He⁺, 7.5 bohr off the centre of a cavity of radius 10, m = 2: a lower bound from the local energy, built term by term

An electron moves at distance a from a nucleus A of charge 2, fixed on the z axis at z = −3.75. Its distance from the point B on that axis at z = 3.75 is b, and a hard wall confines it to b ≤ 10. E is the lowest level with angular momentum 2 about the z axis. In atomic units
  H = −∇²/2 + V, with V = −2/a.
A large variational calculation gives E ≈ −0.135437 (computed). The task is to prove a lower bound without a basis set.

The configurations are |a − b| ≤ 7.5 ≤ a + b with b ≤ 10. Let c = (a² + b² − 56.25)/(2ab), the cosine of the angle between the directions to A and B. The lowest state is unique and has no nodes beyond those that its symmetry forces, so it is χ times a function of a and b, where χ = (x + iy)². As ∇²χ = 0, ∇²(χf) = χΔf, where Δf = ∇²f + 2∇χ·∇f/χ. Then
  |∇a|² = 1, |∇b|² = 1, ∇a·∇b = c, Δa = 6/a, Δb = 6/b.

The local energy of φ = χ exp(−S) is
  W = Hφ/φ = V + ΔS/2 − |∇S|²/2.
For any state ψ of this form, integration by parts gives ⟨ψ|H − W|ψ⟩ = ∫|∇ψ − ψ∇φ/φ|²/2 ≥ 0, so E ≥ inf W (Barta's inequality). Here S must be finite inside the region. It may have cusps, but no kink across a surface, which would add a delta function to W. W is concave in the coefficients of S, so optimizing them is a convex problem with one constraint for each configuration, and only a few constraints are active. Adding a multiple of f to S changes W at the rate Δf/2 − ∇S·∇f. It can raise the best bound by at most its coefficient times the sum of these rates, weighted by the active constraints' Lagrange multipliers. Limits are for ε → 0⁺. Where W diverges, the constraint is that its leading coefficient is not negative, and the rates are those of that coefficient. The rates use the printed coefficients. Multipliers and optimized values are only computed. The multipliers add up to 1, apart from those where W diverges, and negligible ones are left out. “Proved” means that W ≥ the bound, with its denominators cleared, was verified rigorously for all configurations by Bernstein subdivision. Proved bounds are rounded down, and the gaps and their percentages come from the bounds and E as printed.

Start with S = αa + β ln(100 − b²), for which
  W = (3α − 2)/a − α²/2 − 7β/(100 − b²) + 2αβbc/(100 − b²) − 2(β² + β)b²/(100 − b²)².
With β = 0 and α = 0.67, E ≥ −0.224 is proved, which leaves a gap of 0.089 to the computed E.
At the optimum, the active constraints are:
  (1) a = 15.5, b = 8 (on the axis, on the side of B): W = −α²/2 + 4αβ/9 − 8β²/81 + 6α/31 − 95β/324 − 4/31, multiplier 0.997
  (2) a = 17, b = 9.5 (on the axis, on the side of B): multiplier 0.003
  (3) a = ε, b = 7.5 + ε (at A): εW → 3α − 2, multiplier 0.16
Constraint (1) lies on a = 7.5 + b, where
  W = −7β/(100 − b²) − 2βb²/(100 − b²)² + 2(3α − 2)/(15 + 2b) − (α − 2βb/(100 − b²))²/2.

Each new term comes from a scan of simple ones, with constants sized from the variational wave function. Every candidate in turn is added, with all the coefficients roughly optimized, and one is picked by how much of the gap it closes, with a penalty for a long Δf. The other candidates shown are sampled afterwards, favouring those that gain, but leaving out any that beat it or nearly tie. Pairs of the candidates shown are tried too, though some may be skipped. A pair is kept only if it looks clearly better than those tried that include the term picked and have no tiny coefficient. The search also tries dropping a term that it added earlier, or changing any constant in it. These tries are reported only when they are adopted.

Round 1. About 50 candidates are tried for a term γf, including these:
  f = a²/(5 + a), Δf = 14/(5 + a) − 10a/(5 + a)² + 2a²/(5 + a)³.
  f = a², Δf = 14.
  f = b, Δf = 6/b. It makes εW → 3γ at a = 7.5 + ε, b = ε, so γ ≥ 0.
  f = ln(100 + a² − b²), Δf = −225/(100 + a² − b²)².
  f = a(a² − b²), Δf = 10a − 6b²/a − 4bc.
  f = b⁴, Δf = 36b².
  f = ln(2 + a), Δf = 6/(a(2 + a)) − 1/(2 + a)².
With all the coefficients optimized again:
  f | rates at (1), (2), (3) | weighted sum | best γ | bound
  a²/(5 + a) | −0.45, −0.47, 0 | −0.45 | −0.43 | −0.183
  a² | −14, −16, 0 | −14 | −0.014 | −0.187
  b | −0.30, −0.35, 0 | −0.30 | no gain (meaning under about 1% of what is left to gain)
  ln(100 + a² − b²) | −0.038, −0.035, 0 | −0.038 | no gain
  a(a² − b²) | −220, −250, −170 | −250 | −0.0010 | −0.178
  b⁴ | −220, −670, 0 | −220 | no gain
  ln(2 + a) | −0.029, −0.027, 1.5 | 0.21 | 1.1 | −0.183
Keep a(a² − b²), so that S = αa + β ln(100 − b²) + γa(a² − b²).
With γ = −0.001, β = −0.4 and α = 0.65, E ≥ −0.179 is proved, which leaves a gap of 0.044.
At the optimum, the active constraints are:
  (1) a = 5.59, b = 8.03 (on the side of A): multiplier 0.81
  (2) a = 1.52, b = 9.02 (on the axis, on the side of A): multiplier 0.19
Constraint (2) lies on a = b − 7.5, where
  W = γ(2b − 15) − 2γb − 7β/(100 − b²) − 2βb²/(100 − b²)² + 2(3α − 2)/(2b − 15) − 45γ(4b − 15)/(2(2b − 15)) − (α − 3.75γ(4b − 15) + 0.5γ(2b − 15)² − γb(2b − 15) − 2βb/(100 − b²))²/2.

Round 2. About 45 candidates are tried for a term δf, including these:
  f = b⁴/(2 + a), Δf = 36b²/(2 + a) − 6b⁴/(a(2 + a)²) − 8b³c/(2 + a)² + 2b⁴/(2 + a)³.
  f = ln(120 − b²), Δf = −14/(120 − b²) − 4b²/(120 − b²)².
  f = a/(50 + b²), Δf = 6/(a(50 + b²)) − 14a/(50 + b²)² − 4bc/(50 + b²)² + 8ab²/(50 + b²)³.
  f = (a² − b²)², Δf = 450.
With all the coefficients optimized again:
  f | rates at (1), (2) | weighted sum | best δ | bound
  b⁴/(2 + a) | 13, −1100 | −200 | −0.00027 | −0.152
  ln(120 − b²) | −0.011, 0.24 | 0.037 | 0.80 | −0.162
  a/(50 + b²) | −0.00061, 0.0067 | 0.00078 | 2.1 | −0.176
  (a² − b²)² | 190, −2500 | −320 | −0.000039 | −0.169
Keep b⁴/(2 + a), so that S = αa + β ln(100 − b²) + γa(a² − b²) + δb⁴/(2 + a).
With δ = −0.00027, γ = −0.0006, β = −0.83 and α = 0.61, E ≥ −0.1525 is proved, which leaves a gap of 0.017.
At the optimum, the active constraints are:
  (1) a = 6.5, b = 7.5 (on the side of A): multiplier 0.79
  (2) a = 1.65, b = 5.85 (between A and B): multiplier 0.16
  (3) a = 1.91, b = 9.41 (on the axis, on the side of A): multiplier 0.05

Round 3. About 45 candidates are tried for a term ηf, including these:
  f = ab², Δf = 14a + 6b²/a + 4bc.
  f = (a² − b²)².
  f = a²b², Δf = 14a² + 14b² + 8abc.
  f = b⁶, Δf = 66b⁴.
  f = ln(5 + a), Δf = 6/(a(5 + a)) − 1/(5 + a)².
  f = a/(120 − b²), Δf = 6/(a(120 − b²)) + 14a/(120 − b²)² + 4bc/(120 − b²)² + 8ab²/(120 − b²)³.
  f = ln(100 + a² − b²).
With all the coefficients optimized again:
  f | rates at (1), (2), (3) | weighted sum | best η | bound
  ab² | −14, 54, −72 | −6.0 | no gain
  (a² − b²)² | 250, 740, −4700 | 81 | 0.000021 | −0.1507
  a²b² | −84, 180, −76 | −41 | no gain
  b⁶ | 27400, 61200, −605000 | 1200 | no gain
  ln(5 + a) | −0.025, 0.18, −0.065 | 0.0058 | 0.18 | −0.1513
  a/(120 − b²) | 0.0017, 0.017, −0.029 | 0.0026 | 1.1 | −0.1497
  ln(100 + a² − b²) | −0.027, −0.14, 1.4 | 0.026 | 0.081 | −0.1507
Some of their pairs, including the one that looked best, as ηf + ζg:
  f | g | best η, ζ | bound
  ab² | (a² − b²)² | 0.000036, 0.000022 | −0.1506
  ln(5 + a) | ln(100 + a² − b²) | 0.64, 0.25 | −0.1445
  b⁶ | ln(5 + a) | 0.00000014, 0.17 | −0.1512
  (a² − b²)² | a/(120 − b²) | 0.000013, 1.1 | −0.1486
Keep ln(5 + a) and ln(100 + a² − b²), so that S = αa + β ln(100 − b²) + γa(a² − b²) + δb⁴/(2 + a) + η ln(5 + a) + ζ ln(100 + a² − b²).
With ζ = 0.25, η = 0.7, δ = −0.00013, γ = −0.0006, β = −0.97 and α = 0.502, E ≥ −0.1448 is proved, which leaves a gap of 0.0094.
At the optimum, the active constraints are:
  (1) a = 3.84, b = 6.56 (on the side of A): multiplier 0.76
  (2) a = 8.88, b = 8.83 (on the side of B): multiplier 0.2
  (3) a = 1.67, b = 9.17 (on the axis, on the side of A): multiplier 0.04

Round 4. About 40 candidates are tried for a term κf, including these:
  f = b⁴/(5 + a), Δf = 36b²/(5 + a) − 6b⁴/(a(5 + a)²) − 8b³c/(5 + a)² + 2b⁴/(5 + a)³.
  f = b⁴/(20 + a), Δf = 36b²/(20 + a) − 6b⁴/(a(20 + a)²) − 8b³c/(20 + a)² + 2b⁴/(20 + a)³.
  f = a³, Δf = 24a.
  f = (a² − b²)².
With all the coefficients optimized again:
  f | rates at (1), (2), (3) | weighted sum | best κ | bound
  b⁴/(5 + a) | 60.3, −107, −574 | 1.5 | 0.00058 | −0.1438
  b⁴/(20 + a) | 22.5, −55.2, −160 | −0.34 | no gain
  a³ | 19, −130, 7.1 | −11 | −0.00012 | −0.1434
  (a² − b²)² | 340, 230, −3500 | 160 | 0.000029 | −0.1404
Keep (a² − b²)², so that S = αa + β ln(100 − b²) + γa(a² − b²) + δb⁴/(2 + a) + η ln(5 + a) + ζ ln(100 + a² − b²) + κ(a² − b²)².
With κ = 0.00003, ζ = 0.37, η = 0.6, δ = −0.00014, γ = −0.00071, β = −0.978 and α = 0.5075, E ≥ −0.1405 is proved, which leaves a gap of 0.0051.
At the optimum, the active constraints are:
  (1) a = 4.06, b = 7.32 (on the side of A): multiplier 0.73
  (2) a = 7.9, b = 8.9 (on the side of A): multiplier 0.14
  (3) a = 2.5, b = 5 (between A and B): multiplier 0.09
  (4) a = 1.6, b = 9.1 (on the axis, on the side of A): multiplier 0.03
  (5) a = 16.8, b = 9.3 (on the axis, on the side of B): multiplier 0.01

Round 5. About 35 candidates are tried for a term νf, including these:
  f = b³, Δf = 24b.
  f = a².
  f = ab, Δf = 6a/b + 6b/a + 2c. It makes εW → 45ν/2 at a = 7.5 + ε, b = ε, so ν ≥ 0.
  f = a³.
With all the coefficients optimized again:
  f | rates at (1), (2), (3), (4), (5) | weighted sum | best ν | bound
  b³ | 23, −170, 99, −250, −340 | −9 | −0.00014 | −0.1398
  a² | 1.5, −9.6, 4.4, 2.3, −51 | −0.29 | −0.0034 | −0.1395
  ab | 0.70, −12, 5.2, 3.0, −37 | −0.98 | no gain
  a³ | 15, −100, 20, 8.0, −1300 | −14 | −0.000089 | −0.1394
Keep a³, so that S = αa + β ln(100 − b²) + γa(a² − b²) + δb⁴/(2 + a) + η ln(5 + a) + ζ ln(100 + a² − b²) + κ(a² − b²)² + νa³.
With ν = −0.00009, κ = 0.00003, ζ = 0.36, η = 0.4, δ = −0.000156, γ = −0.000633, β = −0.996 and α = 0.5363, E ≥ −0.1395 is proved, which leaves a gap of 0.0041.

In all, S = 0.5363a − 0.996 ln(100 − b²) − 0.000633a(a² − b²) − 0.000156b⁴/(2 + a) + 0.4 ln(5 + a) + 0.36 ln(100 + a² − b²) + 0.00003(a² − b²)² − 0.00009a³
gives E ≥ −0.1395. The gap is 4.6% of the first one. Optimized, all the terms give −0.1394, and leaving out one that was added earlier would give:
  without a(a² − b²): −0.1493
  without b⁴/(2 + a): −0.1464
  without ln(5 + a): −0.1407
  without ln(100 + a² − b²): −0.1503
  without (a² − b²)²: −0.1434